A Delsarte–Yudin test of the 2-element subsets of 7 objects with all antipodes as a ground state of 1/r on S⁵

N = 42 classical particles lie on the unit sphere in ℝ⁶, and r is the chord between two. The energy E sums 1/r over all 861 pairs, and E₀ is its minimum. The candidate is the vectors in ℝ⁷ with 2 entries 5 and 5 entries −2, normalized, in the hyperplane of zero sum, together with their negatives.

Bounds are rounded outwards (lower ones down, upper ones up). Unlike other decimals, differences from a bound (also as percentages) use its printed value.

Each has squared length 70. Moving j of the positive entries, in C(2, j) C(5, j) ways, lowers the dot product by 49j, so the inner product of the unit vectors is 1 − (7/10)j. The negatives repeat each count with the opposite sign.

With t = x·y = 1 − r²/2, a pair has f(t) = 1/(2 − 2t)^(1/2). The zonal polynomials of S⁵ are P₁ = t, P₂ = (6t² − 1)/5, P₃ = (8t³ − 3t)/5, P₄ = (80t⁴ − 48t² + 3)/35, P₅ = (24t⁵ − 20t³ + 3t)/7, … Decimals are calculated from unrounded values, and then rounded.
t | partners n | f | P₂ | P₃ | P₄ | P₅
−1 | 1 | 0.5 | 1 | −1 | 1 | −1
−2/5 | 10 | 0.5976143 | −1/125 | 86/625 | −47/625 | −74/3125
−3/10 | 10 | 0.62017367 | −23/250 | 171/1250 | −12/625 | −747/12500
3/10 | 10 | 0.84515425 | −23/250 | −171/1250 | −12/625 | 747/12500
2/5 | 10 | 0.91287093 | −1/125 | −86/625 | −47/625 | 74/3125
So E/N = ½ Σ n f = 15.129066. The candidate's structure factors S_k = 1 + Σ n P_k are S₁ = 0, S₂ = 0, S₃ = 0, S₄ = 14/125, S₅ = 0, so it's a 3-design. Any configuration's S_k are sums of squares, and for h = Σ c_k P_k,
2E/N = 42c₀ − h(1) + Σ n (f − h) + Σ_(k≥1) c_k S_k.
A bound needs h ≤ f and c₁, c₂, … ≥ 0.

In an ideal 4-design, the 41 partners would have Σt = −1, Σt² = 6, Σt³ = −1, Σt⁴ = 13/8. Radau quadrature puts them at −1 and the roots of 8t² − 1, that is at −1, −0.3536, 0.3536, with weights 1, 20, 20. Let h touch f nearby. The divided differences of f at −1, −5/14, −5/14, 5/14, 5/14 are
order 0: 0.5, 0.60697698, 0.60697698, 0.8819171, 0.8819171
order 1: 0.16640863, 0.2236231, 0.38491618, 0.68593553
order 2: 0.089000277, 0.22581031, 0.42142709
order 3: 0.10080739, 0.27386349
order 4: 0.12751502
Newton's products expand as
t + 1 = 1 + P₁
(t + 1)(t + 5/14) = 11/21 + (19/14) P₁ + (5/6) P₂
(t + 1)(t + 5/14)² = 81/196 + (477/392) P₁ + (10/7) P₂ + (5/8) P₃
(t + 1)(t + 5/14)²(t − 5/14) = 303/5488 + (1843/5488) P₁ + (271/392) P₂ + (95/112) P₃ + (7/16) P₄
So h = 0.7617283 + 0.45268342 P₁ + 0.30633198 P₂ + 0.17116468 P₃ + 0.055787822 P₄. The slack f − h = (t + 1)(t + 5/14)²(t − 5/14)² f⁽⁵⁾(ξ)/120 is nonnegative, like every derivative of f. Hence E₀/N ≥ (42c₀ − h(1))/2 ≈ (42 × 0.7617283 − 1.7476962)/2, and
15.12244 ≤ E₀/N ≤ 15.12907.

These bounds differ by 0.00663, which is 0.85% of the 0.780 saved over random positions. Of the slack, 4.0% comes from t = −2/5, 6.7% from t = −3/10, 21.9% from t = 3/10, 20.2% from t = 2/5 and 47.2% from S₄. The best of 100 numerical descents has the candidate's energy, to 0.01% of the gap, so its optimality is left open here.

Lower degrees give 14.32 (degree 1, contacts at −0.024), 14.79 (degree 2, contacts at −1, 0.125) and 15.087 (degree 3, contacts at −0.456, 0.313).